Consistent marginals for the spin-½ Heisenberg kagome strip

Each cell n ∈ ℤ has spins aₙ, bₙ, cₙ, dₙ and fₙ of length ½ (ħ = 1), and

H = Σₙ [−aₙ·cₙ − bₙ·cₙ − cₙ·dₙ − cₙ·fₙ + 0.5 (aₙ·dₙ + bₙ·fₙ + dₙ·aₙ₊₁ + fₙ·bₙ₊₁)].

Bound the ground-state energy per cell, e, by requiring a cluster's density matrix to look translation invariant.

Gaps and percentages come from the printed, rounded numbers, unless stated otherwise.

On the consecutive sites a₁, b₁, c₁, d₁, f₁, a₂, b₂ (written a₁…b₂), sharing each term equally among its copies gives

K = −a₁·c₁ − b₁·c₁ − c₁·d₁ − c₁·f₁ + (1/2) (a₁·d₁ + b₁·f₁ + d₁·a₂ + f₁·b₂),

whose translates add up to H. The sectors of K begin at −1.217 for total spin ½ (14 multiplets), −1.4218 for 3/2 (14), −0.979 for 5/2 (6) and −0.5 for 7/2 (1). So e ≥ −1.4218 (bounds are verified and rounded outwards). Averaged over translations, the true state has the same reduced density matrix (marginal) on a₁b₁ and a₂b₂, and minimizing ⟨K⟩ under that condition raises the bound to −1.3851. To see what matters, each row below requires one more operator to have the same mean on all its copies in the cluster. Each was picked for its gain and simplicity, from up to 13 tried at that step.

operator | copies' means in the previous optimal density matrix | e ≥ | part of the full gain so far
aₙ·bₙ | 0.22, 0.04 | −1.3851 | 100%

The multipliers of these conditions add terms that cancel between translates. Rounded, they give the certificate

K′ = −a₁·c₁ − b₁·c₁ − c₁·d₁ − c₁·f₁ + 0.5 a₁·d₁ + 0.5 b₁·f₁ + 0.5 d₁·a₂ + 0.5 f₁·b₂ + 0.25 a₁·b₁ − 0.25 a₂·b₂.

The sectors of K′ begin at −1.382 for total spin ½, −1.3855 for 3/2, −0.979 for 5/2 and −0.5 for 7/2. So e ≥ −1.3855. The last row's −1.3851 uses the multipliers before rounding, in a separate certificate.

On a₁…c₂, equal shares give −1.3983, and equal marginals on a₁b₁c₁ and a₂b₂c₂ give −1.3592.

operator | copies' means in the previous optimal density matrix | e ≥ | part of the full gain so far | lost if only this row is dropped (from unrounded values)
aₙ·cₙ | 0.03, 0.22 | −1.3835 | 38% | 60%
bₙ·cₙ | 0.04, 0.22 | −1.3690 | 75% | 60%
aₙ·bₙ | 0.22, 0.10 | −1.3592 | 100% | 25%

Rounded, the multipliers of these conditions give

K″ = −0.76 a₁·c₁ − 0.24 a₂·c₂ − 0.76 b₁·c₁ − 0.24 b₂·c₂ − c₁·d₁ − c₁·f₁ + 0.5 a₁·d₁ + 0.5 b₁·f₁ + 0.5 d₁·a₂ + 0.5 f₁·b₂ + 0.1 a₁·b₁ − 0.1 a₂·b₂.

The lowest sectors of K″ begin at −1.35994 for total spin 0, −1.35905 for 1 and −1.350 for 2. So e ≥ −1.3600. The last row's −1.3592 uses the multipliers before rounding, in a separate certificate.

Matrix-product states of bond dimension χ give e ≤ −1.157 (χ = 2), −1.285 (χ = 4), −1.308 (χ = 8), −1.317 (χ = 16) and −1.319 (χ = 32). The best product state found has −1.000, so the correlation energy is about 0.319. The table's three lower bounds impose no condition, equal means for the terms of H, and equal marginals. The gap from the third to −1.319 is given relative to the correlation energy.

best cluster tried of each length | states | no condition | terms of H | marginals | gap | time
a₁…b₂ | 128 | −1.4218 | −1.4218 | −1.3851 | 21% | 0.08 s
a₁…c₂ | 256 | −1.3983 | −1.3690 | −1.3592 | 13% | 0.1 s
d₁…b₃ | 512 | −1.359 | −1.359 | −1.359 | 13% | 0.07 s
a₁…f₂ | 1024 | −1.398 | −1.364 | −1.359 | 13% | 0.3 s
c₁…c₃ | 2048 | −1.481 | −1.350 | −1.343 | 7.5% | 0.7 s
b₁…c₃ | 4096 | −1.4212 | −1.344 | −1.336 | 5.3% | 4 s

Hence −1.336 ≤ e ≤ −1.319. The lower bound comes from the marginals on b₁…c₃, by a separate certificate that is not printed. On b₁…c₃, operators outside H close 32% of the gap left at −1.344.

uncertified mean (a selection) | optimum on 7 spins | on 12 | trial state
aₙ·cₙ | 0.181 | 0.165 | 0.176
bₙ·cₙ | 0.181 | 0.177 | 0.176
cₙ·dₙ | 0.145 | 0.164 | 0.176
cₙ·fₙ | 0.145 | 0.179 | 0.176
aₙ·dₙ | −0.064 | −0.048 | 0.010
bₙ·fₙ | −0.064 | 0.007 | 0.010
dₙ·aₙ₊₁ | −0.669 | −0.629 | −0.625
fₙ·bₙ₊₁ | −0.669 | −0.631 | −0.625

With coefficient g on O = aₙ·dₙ + bₙ·fₙ + dₙ·aₙ₊₁ + fₙ·bₙ₊₁, equal marginals within b₁…c₃ and freshly optimized trial states with χ ≤ 16 give:

g | e ≥ | e ≤ | product state | gap | ⟨O⟩ at the optimum | in the trial state
0.25 | −1.088 | −1.076 | −1.000 | 16% | −0.635 | −0.623
0.5 | −1.336 | −1.317 | −1.000 | 6.0% | −1.301 | −1.222
0.75 | −1.708 | −1.655 | −1.083 | 9.3% | −1.625 | −1.446
1 | −2.133 | −2.028 | −1.250 | 13% | −1.757 | −1.555
1.5 | −3.041 | −2.836 | −1.667 | 18% | −1.853 | −1.657